The one-dimensional soft-Coulomb model of He₂

Four electrons on a continuous line repel by w(r) = 1/√(r² + 1), in atomic units. Fixed nuclei of charges 2 and 2 at x = −0.5 and 0.5 attract each with v(x) = −2/√((x + 0.5)² + 1) − 2/√((x − 0.5)² + 1). E is the lowest singlet, and E′ the lowest triplet. Nuclear repulsion is not included.

Bounds, including those on v and orbital energies, are rounded outwards (lower ones down, upper ones up). Gaps come from the printed numbers.

Cutting the line at ±24 with Neumann conditions can only lower E, and v ≥ −0.167 outside. With one, two, three or four electrons out there, their repulsion dropped and the rest bounded as below, the energy is at least −6.165 − 0.167 = −6.332, −5.268 − 2 × 0.167 = −5.602, −3.022 − 3 × 0.167 = −3.523 or −4 × 0.167 = −0.668. So a lower bound for |x| < 24 holds on the whole line, up to −6.332.

At the nuclei, v(0.5) = −2/√2 − 2 = −3.414. Inside the cuts, orbitals 1 to 5 have energies of at least −3.022, −2.026, −1.351, −0.955, −0.702. Dropping w gives E ≥ −2 × 3.022 − 2 × 2.026 = −10.096.

A preliminary trial state gives E ≤ −6.52. Bazley's inequality w ≥ P[P(w + c)⁻¹P]⁻¹P − c holds for any projection P and shift c > 0. If P keeps the orbital products with energy under the cutoff −6.52 + 6c, all others stay at or above −6.52, and a finite matrix gives the bound. Projected singly, the pairs in the orbitals (1,1,2,2), even or odd under exchange, would trade means for harmonic means:
pair | number | ⟨w⟩ | 1/⟨1/(w + 0.02)⟩ − 0.02
(1,1) even | 1 | 0.792 | 0.742
(1,2) odd | 3 | 0.650 − 0.101 ≈ 0.549 | 0.501
(1,2) even | 1 | 0.650 + 0.101 ≈ 0.751 | 0.684
(2,2) even | 1 | 0.616 | 0.506
First order is about −10.096 + 0.792 + 3 × 0.549 + 0.751 + 0.616 ≈ −6.290. The cutoff −6.4 keeps 203 singlets and gives −6.556. The best trial state's main configurations in the first eight orbitals have these uncertified weights.
orbitals | energy | in that matrix's lowest state | in the best trial state
(1,1,2,2) | −2 × 3.022 − 2 × 2.026 = −10.096 | 0.7169 | 0.7088
(1,1,2,4) | −2 × 3.022 − 2.026 − 0.955 = −9.025 | 0.2234 | 0.2275
(1,2,2,3) | −3.022 − 2 × 2.026 − 1.351 = −8.425 | 0.0243 | 0.0261
(1,1,3,3) | −2 × 3.022 − 2 × 1.351 = −8.746 | 0.0247 | 0.0251
(1,1,4,4) | −2 × 3.022 − 2 × 0.955 = −7.954 | 0.0059 | 0.0063
(1,2,3,4) | −3.022 − 2.026 − 1.351 − 0.955 = −7.354 | 0.0013 | 0.0017
(1,1,3,5) | −2 × 3.022 − 1.351 − 0.702 = −8.097 | 0.0013 | 0.0013
all others | – | 0.0022 | 0.0032

Rayleigh–Ritz with walls at ±24 gives upper bounds, and gaps are relative to w's effect, 3.56.
c | cutoff | Neumann states | lower | upper | gap | time
0.02 | −6.4 | 203 | −6.556 | −6.531 | 0.70% | 0.19 s
0.15 | −5.62 | 503 | −6.545 | −6.532 | 0.37% | 0.38 s
0.3 | −4.72 | 1283 | −6.5392 | −6.5335 | 0.16% | 1.3 s
So −6.5392 ≤ E ≤ −6.5335. Removing electrons in turn (the least spin is lowest, by Lieb–Mattis) leaves He₂⁺ in [−6.1624, −6.1601], costing 0.3711 to 0.3791, then He₂²⁺ in [−5.26701, −5.26694], costing 0.89309 to 0.89546, then He₂³⁺ in [−3.02133, −3.02132], costing 2.24561 to 2.24569.

The same method encloses the other state.
state | bound without w (inside the cuts) | main orbitals and weight | lower | upper | minus E
lowest triplet | −9.421 | (1,1,2,3), 51% | −6.3573 | −6.3480 | [0.1762, 0.1912]

Moving the two nuclei gives:
distance | nuclear repulsion | that plus E | E′ − E
0.5 | 4w(0.5) = 3.5777 | [−3.1463, −3.1364] | [0.1431, 0.1670]
1 | 4w(1) = 2.82843 | [−3.7108, −3.7050] | [0.1762, 0.1912]
1.5 | 4w(1.5) = 2.2188 | [−4.093, −4.081] | [0.214, 0.240]
2.5 | 4w(2.5) = 1.4856 | [−4.3825, −4.3734] | [0.3150, 0.3360]
The total falls at each step outwards.